Klein–Gordon levels of a kaon bound to a uniformly charged Ag nucleus, from both sides

In the continuum in three dimensions (ħ = c = 1, unit mass), (E − V)²ψ = (1 − ∇²)ψ with V = −0.343(3 − r²/196)/28 for r < 14 and −0.343/r beyond. This models a fixed nucleus with Z = 47, with rounded parameters and no other forces, and mc² is taken as 493.7 MeV. Bound the lowest positive E for ℓ = 0, ℓ = 1 and ℓ = 2. Errors are relative to the binding energy 1 − E.

Bounds are rounded outwards (lower ones down, upper ones up). Errors come from the printed numbers.

In each sector, and for any φ(r), completing a square gives 1 − ∇² ≥ M = 1 + φ′ + (2ℓ + 2)φ/r − φ². A solution needs (E − V)² ≥ M somewhere, and V ≤ 0, so E ≥ inf L with L = V + √M. From above, a trial energy E < 1 is at or above the level once ⟨(E − V)²⟩ ≥ 1 + ⟨p²⟩ in some state, so any reduced radial function u gives E ≤ ⟨V⟩ + √(1 + ⟨p²⟩ − ⟨V²⟩ + ⟨V⟩²). From a simple start, and with coefficients from convex optimization, each step adds the term that does best and can be rounded and proved in interval arithmetic, with near ties going to the shorter formula. A few of the others, picked by rank, are compared with it, using unrounded and uncertified optima. The tables give L at a few radii, the lower bound's error, and the time to round and prove it. Errors are measured from the middle of a validated node count's interval.

Take ℓ = 0. As V ≥ −0.343/r, N = ½ + √(0.25 − 0.117649) ≈ 0.863801 gives E ≥ N/√(N² + 0.117649) ≥ 0.9294 (239%).
1. With φ = 0.1, M = 0.2/r + 0.99 and L ≥ 0.9743, tightest at r ≈ 9.3.
2. Adding r e^(−0.2r) removes 74% of the error. That gain would be 99.9% as large with r/√(400 + r²) and 32% with e^(−0.02r). With φ = 0.188 − 0.054r e^(−0.2r), M = 0.376/r + 0.964656 − 0.162e^(−0.2r) + 0.031104r e^(−0.2r) − 0.002916r²e^(−0.4r) and L ≥ 0.9779, tightest at r ≈ 6.9 and 28.
3. Adding r/√(25 + r²) removes 73% of the error. That gain would be 96% as large with r/(1 + r²) and 39% with r/(0.5 + r). With φ = 0.05 − 0.0487r e^(−0.2r) + 0.1342r/√(25 + r²), φ′ + 2φ/r = 0.1/r + 0.00974(r − 15)e^(−0.2r) + 0.1342(75 + 2r²)/(25 + r²)^(3/2) and L ≥ 0.97883, tightest at r ≈ 3.7, 12 and 28.
4. Adding r/(25 + r²) removes 40% of the error. That gain would be 67% as large with r e^(−r) and 3.9% with 1/(5 + r). With φ = 0.026 − 0.064r e^(−0.2r) + 0.1426r/√(25 + r²) + 0.442r/(25 + r²), φ′ + 2φ/r = 0.052/r + 0.0128(r − 15)e^(−0.2r) + 0.1426(75 + 2r²)/(25 + r²)^(3/2) + 0.442(75 + r²)/(25 + r²)² and L ≥ 0.97897, tightest at r ≈ 1.9, 5.7, 11 and 26.
A node count gives 0.97917624 < E < 0.97917625.
step | L(2) | L(6.3) | L(11) | L(17) | L(30) | error | time
1 | 1.0075 | 0.9765 | 0.9749 | 0.9807 | 0.9869 | 23% | 30 ms
2 | 1.0030 | 0.9780 | 0.9780 | 0.9789 | 0.9781 | 6.1% | 90 ms
3 | 0.98097 | 0.97915 | 0.97886 | 0.97955 | 0.97886 | 1.7% | 0.1 s
4 | 0.97898 | 0.97899 | 0.97898 | 0.97965 | 0.97910 | 0.99% | 0.2 s
u = r e^(−0.11r) has ⟨p²⟩ = 0.0121, ⟨V⟩ ≈ −0.025849 and ⟨V²⟩ ≈ 0.000730, so the root is about 1.006001 and E ≤ 0.98016 (4.7%). u = r e^(−0.232√(r² + 400)) has ⟨p²⟩ ≈ 0.01374023, ⟨V⟩ ≈ −0.02764546 and ⟨V²⟩ ≈ 0.00080392, so the root is about 1.00682699 and E ≤ 0.9791816 (0.026%). The Schrödinger level, near 0.9792194 with its rest mass, is too high by about 0.21%.

Take ℓ = 1. As V ≥ −0.343/r, N = ½ + √(2.25 − 0.117649) ≈ 1.96026 gives E ≥ N/√(N² + 0.117649) ≥ 0.9850 (24%).
1. With φ = 0.15, M = 0.6/r + 0.9775 and L ≥ 0.9855, tightest at r ≈ 13.
2. Adding r/(400 + r²) removes 68% of the error. That gain would be 99.7% as large with r e^(−0.2r). The constant drops out. With φ = 5.5r/(400 + r²), M = 1 + 27.5/(400 + r²) − 41.25r²/(400 + r²)² and L ≥ 0.98709, tightest at r ≈ 14 and 20.
3. Adding r/(100 + r²) removes 50% of the error. That gain would be 88% as large with r/√(400 + r²). With φ = 6.46r/(400 + r²) − 0.63r/(100 + r²), M = 1 − 3.15/(100 + r²) + 32.3/(400 + r²) + 0.8631r²/(100 + r²)² + 8.1396r²/((100 + r²)(400 + r²)) − 54.6516r²/(400 + r²)² and L ≥ 0.98747, tightest at r ≈ 13 and 23.
A node count gives 0.98785428 < E < 0.98785429.
step | L(6) | L(11) | L(18) | L(26) | L(40) | error | time
1 | 1.0035 | 0.9867 | 0.9863 | 0.9871 | 0.9877 | 19% | 20 ms
2 | 0.99276 | 0.98786 | 0.98717 | 0.98754 | 0.99005 | 6.3% | 50 ms
3 | 0.98882 | 0.98771 | 0.98770 | 0.98761 | 0.98980 | 3.2% | 80 ms
u = r² e^(−0.12r) has ⟨p²⟩ = 9/625 = 0.0144, ⟨V⟩ ≈ −0.019009 and ⟨V²⟩ ≈ 0.000415, so the root is about 1.007148 and E ≤ 0.98814 (2.4%). u = r² e^(−0.158√(r² + 144)) has ⟨p²⟩ ≈ 0.01639708, ⟨V⟩ ≈ −0.02028067 and ⟨V²⟩ ≈ 0.00045772, so the root is about 1.00814219 and E ≤ 0.9878616 (0.060%).

Take ℓ = 2. As V ≥ −0.343/r, N = ½ + √(6.25 − 0.117649) ≈ 2.97636 gives E ≥ N/√(N² + 0.117649) ≥ 0.99342 (1.7%).
1. With φ = 0.115, M = 0.69/r + 0.986775 and L ≥ 0.99336, tightest at r ≈ 14 and ∞.
2. Adding r/(100 + r²) removes 36% of the error. That gain would be 98% as large with r/(5 + r). With φ = 0.114 + 0.04r/(100 + r²), M = 0.684/r + 0.987004 + 0.28/(100 + r²) − 0.00912r/(100 + r²) − 0.0816r²/(100 + r²)² and L ≥ 0.99342, tightest at r ≈ 28.
A node count gives 0.99352691 < E < 0.99352692.
step | L(10) | L(20) | L(30) | L(43) | L(60) | error | time
1 | 0.99701 | 0.99343 | 0.99344 | 0.99343 | 0.99342 | 2.6% | 20 ms
2 | 0.99719 | 0.99343 | 0.99342 | 0.99343 | 0.99344 | 1.7% | 80 ms
u = r³ e^(−0.11r) has ⟨p²⟩ = 0.0121, ⟨V⟩ ≈ −0.0124777 and ⟨V²⟩ ≈ 0.0001822, so the root is about 1.0060186 and E ≤ 0.993541 (0.22%). u = r^3.28 e^(−0.121r) has ⟨p²⟩ ≈ 0.01226720, ⟨V⟩ ≈ −0.01257282 and ⟨V²⟩ ≈ 0.00018290, so the root is about 1.00610257 and E ≤ 0.9935298 (0.045%).

Without the node counts, the best bounds above put the steps from one of these levels to the next between 4.09 and 4.39 MeV, and between 2.74 and 3.00 MeV.